Grand potential of free fermions on a two-dimensional net with coordination 4 and 5 at T = 1/2

The infinite net has sites A to E in each cell (r₁,r₂). The bonds are A–B, A–B(−1,0), A–C(0,−1), A–D, A–D(0,−1), B–C, B–E, B–E(0,−1), C–D, C–E(0,−1), D–E, D–E(−1,0) and their translates, where a bare letter means cell 0. Spinless fermions hop with the one-particle matrix h, whose elements are −1 on every bond, with site energies 1 measured from the chemical potential. With Boltzmann's constant 1, bound W = 1/2 − T ln 2 − Ω, where Ω is the grand potential per site.

Bounds are rounded outwards (lower ones down, upper ones up), and the gaps between them come from the printed numbers.

Over h's eigenvalues ε, Ω = ⟨ε⟩/2 − T⟨ln 2cosh(ε/2T)⟩. So W is the mean of g(x) = (1/2) ln cosh(√x) over the spectrum of x = h². As a sum of T ln(1 + x/ν²) over Matsubara frequencies ν, g has derivatives of alternating sign. The largest absolute row sum of h is 6, so x ≤ 36.

Summing the squares in a row of hᵏ gives the diagonal of h²ᵏ.
At A and E, h²: 6×1² = 6; h⁴: 6² + 8×2² + 9×1² = 77; h⁶: 2×15² + 2×14² + 11² + 8² + 2×6² + 2×4² + 9×3² + 5×2² + 14×1² = 1246.
At B and D, h²: 6×1² = 6; h⁴: 6² + 3² + 6×2² + 10×1² = 79; h⁶: 2×15² + 2×14² + 11² + 10² + 7² + 6² + 3×4² + 9×3² + 4×2² + 11×1² = 1304.
At C, h²: 5×1² = 5; h⁴: 5² + 2×2² + 12×1² = 45; h⁶: 2×10² + 9² + 2×8² + 2×4² + 4×3² + 8×2² + 12×1² = 521.

For k = 0, 1, …, the moments mₖ = ⟨xᵏ⟩ begin 1, 29/5, 357/5, 5621/5, 100469/5, 1933949/5, 39039861/5, 814636901/5. The means of (36 − x)xᵏ begin 151/5, 687/5, 7231/5, 101887/5, 336587, 30582303/5.

A Gauss, Radau or Lobatto rule replaces the spectrum by a few weighted nodes with the same moments up to order K, fixing none, one or both ends of x's range as nodes. The others are the roots of a polynomial that is orthogonal under the weight which vanishes at those ends. The rule integrates a Hermite interpolant of g, whose remainder has one sign, so rules with a node at 0 give lower bounds and the others upper bounds.
K = 1: Lobatto gives (151/180) g(0) + (29/180) g(36), so W ≥ 0.427.
   Gauss gives g(29/5), so W ≤ 0.862.
K = 2: Radau gives (944/1785) g(0) + (841/1785) g(357/29), so W ≥ 0.663.
   Radau gives 0.9602 g(687/151) + 0.03976 g(36) ≈ 0.6980 + 0.1055, so W ≤ 0.804.
K = 3: Lobatto gives 0.4763 g(0) + 0.512435 g(7231/687) + 0.011288 g(36) ≈ 0 + 0.65404 + 0.02995, so W ≥ 0.683.
   Gauss, from the roots of 118x² − 2219x + 4445, gives 0.75288 g(2.2795) + 0.2471 g(16.53) ≈ 0.3254 + 0.4167, so W ≤ 0.743.
K = 4: Radau, from the roots of 4445x² − 113363x + 533974, gives 0.3630 g(0) + 0.4967 g(6.234) + 0.1403 g(19.27) ≈ 0 + 0.4496 + 0.2593, so W ≥ 0.708.
   Radau, from the roots of 77489x² − 1302155x + 2213626, gives 0.7064 g(1.919) + 0.29017 g(14.885) + 0.003476 g(36) ≈ 0.2659 + 0.4593 + 0.0092, so W ≤ 0.735.
K = 5: Lobatto, from the roots of x² − 23.6846x + 100.985, gives 0.3415 g(0) + 0.49002 g(5.577) + 0.16748 g(18.11) + 0.00096086 g(36) ≈ 0 + 0.4109 + 0.2983 + 0.0025, so W ≥ 0.711.
   Gauss, from the roots of 121151x³ − 3781327x² + 27558497x − 26050489, gives 0.56123 g(1.1076) + 0.344585 g(9.3568) + 0.0941882 g(20.747) ≈ 0.133 + 0.408 + 0.182, so W ≤ 0.723.

Gaps are relative to the last row's midpoint, W ≈ 0.718, and some odd K are skipped.
K | W ≥ | W ≤ | gap/W
6 | 0.7160 | 0.7215 | 0.77%
7 | 0.7166 | 0.7193 | 0.38%
8 | 0.7177 | 0.7190 | 0.18%
10 | 0.71820 | 0.71849 | 0.040%
12 | 0.718292 | 0.718365 | 0.010%
14 | 0.718313 | 0.718332 | 0.0026%
16 | 0.7183185 | 0.7183233 | 0.00067%
18 | 0.7183199 | 0.7183212 | 0.00018%
19 | 0.71832011 | 0.71832074 | 8.8×10⁻⁵%
These rules and 20 exact moments took 0.3 s. The high-temperature series begins 29/20 − 119/40 + 5621/450 − 1707973/25200 ≈ −56.81, with growing terms. At K = 8, knowing only x ≤ 72 gives W ≤ 0.7192, and having no ceiling W ≤ 0.7193, which multiply the gap by 1.2 and 1.2.

Now reverse the hopping's sign on the bonds A–B and D–E(−1,0) and their translates.
At A, h²: 6×1² = 6; h⁴: 6² + 3×2² + 9×1² = 57; h⁶: 14² + 10² + 2×9² + 8² + 7² + 5×3² + 3×2² + 18×1² = 646.
At B, h²: 6×1² = 6; h⁴: 6² + 3×2² + 11×1² = 59; h⁶: 14² + 11² + 10² + 9² + 8² + 7² + 4² + 5×3² + 4×2² + 16×1² = 704.
At C, h²: 5×1² = 5; h⁴: 5² + 2² + 12×1² = 41; h⁶: 9² + 4×8² + 5² + 4² + 4×3² + 5×2² + 11×1² = 445.
At D, h²: 6×1² = 6; h⁴: 6² + 3×2² + 11×1² = 59; h⁶: 14² + 11² + 10² + 9² + 8² + 7² + 3×3² + 4×2² + 18×1² = 672.
At E, h²: 6×1² = 6; h⁴: 6² + 4×2² + 9×1² = 61; h⁶: 14² + 2×11² + 10² + 8² + 7² + 5² + 3×3² + 2×2² + 19×1² = 730.
The moments become 1, 29/5, 277/5, 3197/5, 8049, 532349/5, …, first differing at m₂. With the same K for both models, it takes K = 4 to prove that this lowers Ω, by W ≥ 0.766 against the old bound, W ≤ 0.735.